Ground-state bootstrap of a Fermi–Pasta–Ulam–Tsingou chain with fixed ends

On the whole of ℝ³, with ħ = 1, H = ½(p_x² + p_y² + p_z²) + V and
  V = −0.5[x² + (y − x)² + (z − y)² + z²] + [x⁴ + (y − x)⁴ + (z − y)⁴ + z⁴].
Bound the ground energy E₀ on both sides.

Bounds, including derived ones, are rounded outwards (lower ones down, upper ones up). Widths and growth factors come from the printed numbers, and keep two significant digits.

Expanded, V = 2x⁴ − 4x³y + 6x²y² − 4xy³ + 2y⁴ − 4y³z + 6y²z² − 4yz³ + 2z⁴ − x² + xy − y² + yz − z². The ground state is invariant under (x, y, z) → (−x, −y, −z) and (x, z) → (z, x). The partial derivatives of V are
  V_x = 8x³ − 12x²y + 12xy² − 4y³ − 2x + y
  V_y = −4x³ + 12x²y − 12xy² + 8y³ − 12y²z + 12yz² − 4z³ + x − 2y + z
  V_z = −4y³ + 12y²z − 12yz² + 8z³ + y − 2z
Stationarity, ⟨[H, O]⟩ = 0, gives
  O = xp_x: ⟨p_x²⟩ = 8⟨x⁴⟩ − 12⟨x³y⟩ + 12⟨x²y²⟩ − 4⟨xy³⟩ − 2⟨x²⟩ + ⟨xy⟩
  O = yp_y: ⟨p_y²⟩ = −4⟨x³y⟩ + 12⟨x²y²⟩ − 12⟨xy³⟩ + 8⟨y⁴⟩ − 12⟨y³z⟩ + 12⟨y²z²⟩ − 4⟨yz³⟩ + ⟨xy⟩ − 2⟨y²⟩ + ⟨yz⟩
  O = xp_y − yp_x: −4⟨x⁴⟩ + 4⟨x³y⟩ − 4⟨xy³⟩ − 12⟨xy²z⟩ + 12⟨xyz²⟩ − 4⟨xz³⟩ + 4⟨y⁴⟩ + ⟨x²⟩ + ⟨xz⟩ − ⟨y²⟩ = 0
  O = yp_z − zp_y: 4⟨x³z⟩ − 12⟨x²yz⟩ + 12⟨xy²z⟩ − 4⟨y⁴⟩ + 4⟨y³z⟩ − 4⟨yz³⟩ + 4⟨z⁴⟩ − ⟨xz⟩ + ⟨y²⟩ − ⟨z²⟩ = 0
So E₀ = ⟨ε⟩, with ε = 6x⁴ − 12x³y + 18x²y² − 12xy³ + 6y⁴ − 12y³z + 18y²z² − 12yz³ + 6z⁴ − 2x² + 2xy − 2y² + 2yz − 2z².

Every state has ⟨O†O⟩ ≥ 0, and the ground state also has ⟨O†[H, O]⟩ ≥ 0, as O cannot lower its energy. For O = ∂_x + W, with a polynomial W, these are ⟨P⟩ ≥ 0 and ⟨N⟩ ≥ 0, where
  P = xV_x + W² − W_x, N = ½V_xx − 2WV_x + 0.5|∇W|², and likewise in the other variables.

From below:
  O = ∂_x + 1.3x − 0.5y − 0.1z: P₁ = 8x⁴ − 12x³y + 12x²y² − 4xy³ − 0.31x² − 0.3xy − 0.26xz + 0.25y² + 0.1yz + 0.01z² − 1.3
  O = ∂_y − 0.5x + 1.5y − 0.5z: P₂ = −4x³y + 12x²y² − 12xy³ + 8y⁴ − 12y³z + 12y²z² − 4yz³ + 0.25x² − 0.5xy + 0.5xz + 0.25y² − 0.5yz + 0.25z² − 1.5
  O = ∂_z − 0.1x − 0.5y + 1.3z: P₃ = −4y³z + 12y²z² − 12yz³ + 8z⁴ + 0.01x² + 0.1xy − 0.26xz + 0.25y² − 0.3yz − 0.31z² − 1.3
  ε − 0.5P₁ − 0.5P₂ − 0.5P₃ = 2x⁴ − 4x³y + 6x²y² − 4xy³ + 2y⁴ − 4y³z + 6y²z² − 4yz³ + 2z⁴ − 1.975x² + 2.35xy + 0.01xz − 2.375y² + 2.35yz − 1.975z² + 2.05
This equals 0.96 + vᵀGv, where the positive pivots of G's Gaussian elimination show that it is a sum of squares:
  v = (z², yz, y², xz, xy, x², 1), G = [2, −2, 1.05, 0, −0.1, −0.081, −0.9875; −2, 3.9, −2, 0.1, 0.13, −0.1, 1.175; 1.05, −2, 2, −0.13, −2, 1.05, −1.1875; 0, 0.1, −0.13, 0.162, 0.1, 0, 0.005; −0.1, 0.13, −2, 0.1, 3.9, −2, 1.175; −0.081, −0.1, 1.05, 0, −2, 2, −0.9875; −0.9875, 1.175, −1.1875, 0.005, 1.175, −0.9875, 1.09], pivots ≈ 2.0, 1.9, 0.97, 0.15, 0.035, 0.88, 0.034
Hence E₀ ≥ 0.96.

From above:
  O = ∂_x + 4x − 0.1y − 0.1z: N₄ = −64x⁴ + 97.6x³y + 1.6x³z − 98.4x²y² − 2.4x²yz + 34.4xy³ + 2.4xy²z − 0.8y⁴ − 0.8y³z + 28x² − 20.4xy − 0.4xz + 6.2y² + 0.2yz + 7.01
  O = ∂_y − 0.1x + 4y − 0.1z: N₅ = −0.8x⁴ + 34.4x³y − 0.8x³z − 98.4x²y² + 2.4x²yz + 97.6xy³ − 4.8xy²z + 2.4xyz² − 0.8xz³ − 64y⁴ + 97.6y³z − 98.4y²z² + 34.4yz³ − 0.8z⁴ + 6.2x² − 20.4xy + 0.4xz + 28y² − 20.4yz + 6.2z² + 7.01
  O = ∂_z − 0.1x − 0.1y + 4z: N₆ = −0.8xy³ + 2.4xy²z − 2.4xyz² + 1.6xz³ − 0.8y⁴ + 34.4y³z − 98.4y²z² + 97.6yz³ − 64z⁴ + 0.2xy − 0.4xz + 6.2y² − 20.4yz + 28z² + 7.01
  −ε − 0.11N₄ − 0.12N₅ − 0.11N₆ = 1.136x⁴ − 2.864x³y − 0.08x³z + 4.632x²y² − 0.024x²yz − 3.408xy³ + 0.048xy²z − 0.024xyz² − 0.08xz³ + 1.856y⁴ − 3.408y³z + 4.632y²z² − 2.864yz³ + 1.136z⁴ − 1.824x² + 2.67xy + 0.04xz − 2.724y² + 2.67yz − 1.824z² − 2.3834
This equals −4 + vᵀGv:
  v = (z², yz, y², xz, xy, x², 1), G = [1.136, −1.432, 0.77, −0.04, −0.08, −0.04, −0.912; −1.432, 3.092, −1.704, 0.068, 0.1, −0.08, 1.335; 0.77, −1.704, 1.856, −0.076, −1.704, 0.77, −1.362; −0.04, 0.068, −0.076, 0.08, 0.068, −0.04, 0.02; −0.08, 0.1, −1.704, 0.068, 3.092, −1.432, 1.335; −0.04, −0.08, 0.77, −0.04, −1.432, 1.136, −0.912; −0.912, 1.335, −1.362, 0.02, 1.335, −0.912, 1.6166], pivots ≈ 1.1, 1.3, 0.92, 0.077, 0.11, 0.39, 0.057
Hence E₀ ≤ 4.

Give weight 1 to x, y and z and weight 2 to each momentum. Both conditions, for all O up to a total weight, and stationarity, for products of two such O, form a semidefinite program in the moments. Its least and greatest ⟨H⟩ bound E₀, and its duals are checked exactly. The width between the bounds is relative to the zero-point energy, E₀ − min V ≈ 2.38.

constraints | free moments | lower | upper | width | seconds
⟨V⟩ with position moments only | 13 | −0.2501 | none | — | 0.03
weight 2, without ⟨O†[H, O]⟩ ≥ 0 | 12 | 1.04 | none | — | 0.03
weight 2 (13 operators) | 12 | 1.04 | 3.51 | 1.0 | 0.07
weight 3 (32 operators) | 32 | 2.114 | 2.27 | 0.066 | 0.2
weight 4 (71 operators) | 65 | 2.12672 | 2.1295 | 0.0012 | 0.9
weight 5 (140 operators) | 129 | 2.1268478 | 2.1268586 | 4.5×10⁻⁶ | 9
weight 6 (259 operators) | 225 | 2.12684887 | 2.12684895 | 3.4×10⁻⁸ | 110

Trial states give E₀ ≤ 2.43 (Hartree product) and E₀ ≤ 2.12684889 (24 oscillator states a variable). The bootstrap's upper bound passes the first at weight 3.

With constraints left out at weight 4, each bound's distance from the opposite end of the best interval, [2.12684887, 2.12684889], grows by the factor in brackets:

restriction | lower | upper
no product of two momenta | 2.1256 (×9.7) | 2.1301 (×1.2)
no O above weight 2 mixes variables | 1.80 (×2500) | 2.74 (×230)
no O above weight 2 mixes three variables | 2.12665 (×1.5) | 2.1305 (×1.4)
⟨O†O⟩ only without momenta | 1.51 (×4800) | 2.47 (×130)
no O of weight 4 acts on y | 2.1225 (×34) | 2.196 (×26)

The same constraints bound other means. The further columns are uncertified.

mean of | certified at weight 4 | a loose optimum at weight 2, without ⟨O†[H, O]⟩ ≥ 0 | Hartree product state
x² | [0.2775, 0.2788] | 0.45 | 0.22
y² | [0.2916, 0.2936] | 0.46 | 0.18
xy | [0.1017, 0.1030] | 0.18 | 0 within 10⁻⁴
xz | [0.0486, 0.0499] | 0.098 | 0 within 10⁻⁴
x⁴ | [0.20880, 0.20948] | 0.20 | 0.14
p_x² | [1.0696, 1.0713] | 0.66 | 1.14

The covariance of x and y is in [0.1017, 0.1030], so they are correlated. O = 0.83x + y + 0.83z − 0.05x³ − 0.06x²y − 0.02x²z − 0.02xz² − 0.06yz² − 0.05z³ has zero mean, ⟨O[H, O]⟩ ≤ 1.0653 and ⟨O²⟩ ≥ 0.9725, so E₁ − E₀ ≤ 1.096 (diagonalization gives 1.089). The harmonic approximation min V + ½Σω, with min V ≈ −0.25 and ω ≈ 1.08, 2, 2.61, gives 2.595, which is provably too high.